Order of two Bloch levels at Γ in a simple cubic lattice with space group Pn3̄n

A particle in the infinite continuum has H = −∇² + V, with

V = 2.5 C₁ − C₂ − 1.5 C₃
C₁ = cos 2x + cos 2y + cos 2z
C₂ = cos(2x + 2y) + cos(2x − 2y) + cyclic
C₃ = sin 4x sin 2y cos z − sin 4x cos y sin 2z + cyclic

Lengths are in units of a/2π and energies of (2πħ/a)²/2m, for a cube of side a. Reciprocal vectors G = (h, j, l) have integer entries, and |G|² = h² + j² + l².

At Bloch vector k = (0, 0, 0), sector A is odd under (x, y, z) → (−x, y + π, z + π), (−y, −x, z + π) and (x + π, z + π, y + π). Sector B is even under (−x, y + π, z + π) and (x, −z + π, y), and odd under (x + π, z + π, y + π). Bound their lowest levels, E_A and E_B, and Δ = E_B − E_A. “+ cyclic” adds the two images, under x → y → z → x, of all the terms before it in its sum.

Bounds are rounded outwards (lower ones down, upper ones up), and each term in a sum's upper bound is rounded up. Percentages, and bounds on Δ for this V, come from the printed numbers.

Term by term V ≥ −(2.5×3 + 1×6 + 1.5×6) = −22.5, and subdividing the cell proves V ≥ v = −13.6.

Sector A has symmetrized waves of kinetic energy 1, 3, 5, …, of which eight are needed.

function | kinetic energy t | mean square
f₁ = sin x + sin y + sin z | 1 | 3/2
f₂ = cos 2x sin y + cos 2x sin z + cyclic | 5 | 3/2
f₃ = sin 3x + sin 3y + sin 3z | 9 | 3/2
f₄ = cos 2x cos 2y sin z + cyclic | 9 | 3/8
f₅ = sin 3x cos 2y + sin 3x cos 2z + cyclic | 13 | 3/2
f₆ = cos 3x sin 2y cos z − cos 3x cos y sin 2z + cyclic | 14 | 3/4
f₇ = sin 4x cos 3y cos z − sin 4x cos y cos 3z + cyclic | 26 | 3/4
f₈ = cos 5x sin 2y cos z − cos 5x cos y sin 2z + cyclic | 30 | 3/4

C₁f₁ = −(1/2) f₁ + f₂ + (1/2) f₃
C₂f₁ = −f₂ + 2 f₄ + f₅
C₃f₁ = (1/2) f₆ − (1/2) f₇ − (1/2) f₈
Vf₁ = −1.25 f₁ + 3.5 f₂ + 1.25 f₃ − 2 f₄ − f₅ − 0.75 f₆ + 0.75 f₇ + 0.75 f₈

So f₁ has energy θ = 1 − 1.25 = −0.25, and squared couplings (after normalization) w₂ = 3.5² = 12.25, w₃ = 1.25² = 1.5625, w₄ = 2²/4 = 1, w₅ = 1² = 1, w₆ = 0.75²/2 = 0.28125, w₇ = 0.75²/2 = 0.28125 and w₈ = 0.75²/2 = 0.28125. W = V − v is nonnegative with mean 12.35 in f₁, so Cauchy–Schwarz gives W ≥ |Wf₁⟩⟨Wf₁|/⟨f₁, Wf₁⟩ (Aronszajn). This rank-one term lifts the lowest level of −∇² + v from −12.6 to at least E, for any E between that and the next level, −10.6, at which Σ w/(t + v − E) ≤ 12.35²/(E + 12.6) − 12.35. At E = −10.61 the left side is 12.25/2.01 + 2.5625/6.01 + 1/10.01 + 0.28125/11.01 + 0.28125/23.01 + 0.28125/27.01 ≤ 6.095 + 0.427 + 0.100 + 0.026 + 0.013 + 0.011 = 6.672 and the right is at least 64.294, so E_A ≥ −10.61. V averages −2.25 in f₂, so f₁ + u f₂ has energy (−0.25 + 7 u + 2.75 u²)/(1 + u²), and u = −0.66 gives E_A ≤ −2.55.

Sector B starts at t = 1, 3, 5, …, of which eleven are needed.

function | t | mean square
g₁ = cos x | 1 | 1/2
g₂ = cos x cos 2y + cos x cos 2z | 5 | 1/2
g₃ = cos 3x | 9 | 1/2
g₄ = cos x cos 2y cos 2z | 9 | 1/8
g₅ = cos 3x cos 2y + cos 3x cos 2z | 13 | 1/2
g₆ = sin 3x sin 2y cos z − sin 3x cos y sin 2z | 14 | 1/4
g₇ = sin x sin 4y cos z − sin x cos y sin 4z | 18 | 1/4
g₈ = sin 4y sin 2z − sin 2y sin 4z | 20 | 1/2
g₉ = cos 2x sin 4y sin 2z − cos 2x sin 2y sin 4z | 24 | 1/4
g₁₀ = sin 3x sin 4y cos z − sin 3x cos y sin 4z | 26 | 1/4
g₁₁ = sin 5x sin 2y cos z − sin 5x cos y sin 2z | 30 | 1/4

C₁g₁ = (1/2) g₁ + g₂ + (1/2) g₃
C₂g₁ = g₂ + 2 g₄ + g₅
C₃g₁ = (1/2) g₆ − (1/2) g₇ + (1/2) g₈ + (1/2) g₉ − (1/2) g₁₀ + (1/2) g₁₁
Vg₁ = 1.25 g₁ + 1.5 g₂ + 1.25 g₃ − 2 g₄ − g₅ − 0.75 g₆ + 0.75 g₇ − 0.75 g₈ − 0.75 g₉ + 0.75 g₁₀ − 0.75 g₁₁

Here θ = 1 + 1.25 = 2.25, and w₂ = 1.5² = 2.25, w₃ = 1.25² = 1.5625, w₄ = 2²/4 = 1, w₅ = 1² = 1, w₆ = 0.75²/2 = 0.28125, w₇ = 0.75²/2 = 0.28125, w₈ = 0.75² = 0.5625, w₉ = 0.75²/2 = 0.28125, w₁₀ = 0.75²/2 = 0.28125 and w₁₁ = 0.75²/2 = 0.28125. Now W has mean 14.85, and E = −10.61 lies between −12.6 and −10.6. The sum is 2.25/2.01 + 2.5625/6.01 + 1/10.01 + 0.28125/11.01 + 0.28125/15.01 + 0.5625/17.01 + 0.28125/21.01 + 0.28125/23.01 + 0.28125/27.01 ≤ 1.120 + 0.427 + 0.100 + 0.026 + 0.019 + 0.034 + 0.014 + 0.013 + 0.011 = 1.764, against 14.85²/1.99 − 14.85 ≥ 95.965, so E_B ≥ −10.61. V averages 0.25 in g₂, so g₁ + u g₂ has energy (2.25 + 3 u + 5.25 u²)/(1 + u²), and u = −0.41 gives E_B ≤ 1.63.

So far −8.06 ≤ Δ ≤ 12.24, which leaves the order open. Now let P project on a sector's n functions of least kinetic energy, listed above or not. Ritz's upper bound ignores the rest. Schur's lower bound keeps the couplings to them, but lowers V to −13.6 among them. Aronszajn's lowers W = V + 13.6 ≥ 0 to WP(PWP)⁻¹PW, and also bounds the second level, which Temple's inequality needs.

sector | n | Ritz (upper) | Schur | Aronszajn | Temple | (upper − best lower)/splitting | time
A | 1 | −0.25 | −10.61 | −10.61 | no bound | 231% | 4 ms
A | 3 | −2.55 | −7.41 | −6.23 | no bound | 82% | 4 ms
A | 7 | −3.76 | −4.45 | −4.29 | no bound | 12% | 5 ms
A | 17 | −4.046 | −4.090 | −4.085 | −12.121 | 0.87% | 7 ms
A | 38 | −4.07445 | −4.07476 | −4.07475 | −4.17755 | 0.0067% | 12 ms
A | 84 | −4.07470119 | −4.07470204 | −4.07470204 | −4.07523035 | 1.9×10⁻⁵% | 27 ms
B | 1 | 2.25 | −10.61 | −10.61 | no bound | 287% | 4 ms
B | 4 | 1.63 | −7.61 | −7.61 | no bound | 206% | 5 ms
B | 9 | 1.08 | −3.97 | −3.43 | no bound | 101% | 7 ms
B | 20 | 0.54 | 0.16 | 0.27 | no bound | 6.0% | 11 ms
B | 44 | 0.427 | 0.401 | 0.403 | −1.081 | 0.54% | 21 ms
B | 97 | 0.41159 | 0.41061 | 0.41063 | 0.29822 | 0.021% | 61 ms
B | 213 | 0.4108325 | 0.4108267 | 0.4108268 | 0.4095852 | 0.00013% | 0.2 s

Hence 4.48552799 ≤ Δ ≤ 4.48553454, and A is lower.

First-order perturbation theory gives Δ = 2.5. Second order gives −0.25 − 12.25/4 − 2.5625/8 − 1/12 − 0.28125/13 − 0.28125/25 − 0.28125/29 ≈ −3.759 for A, which is provably too high, by about 7.0% of |Δ|. For B it gives 2.25 − 2.25/4 − 2.5625/8 − 1/12 − 0.28125/13 − 0.28125/17 − 0.5625/19 − 0.28125/23 − 0.28125/25 − 0.28125/29 ≈ 1.183, which is provably too high, by about 17% of |Δ|.

By Hellmann–Feynman, ⟨C⟩ is a level's slope in that term's amplitude. The means in the converged states are uncertified, and the last column is proved.

term | mean in f₁ | in state A | in g₁ | in state B | Δ without the term
C₁ | −1/2 | −2.04 | 1/2 | −0.98 | [−0.0574, −0.0573]
C₂ | 0 | 2.80 | 0 | 0.57 | [2.39, 2.40]
C₃ | 0 | 0.004 | 0 | 0.06 | [4.52, 4.53]

Removing C₁ reverses the order.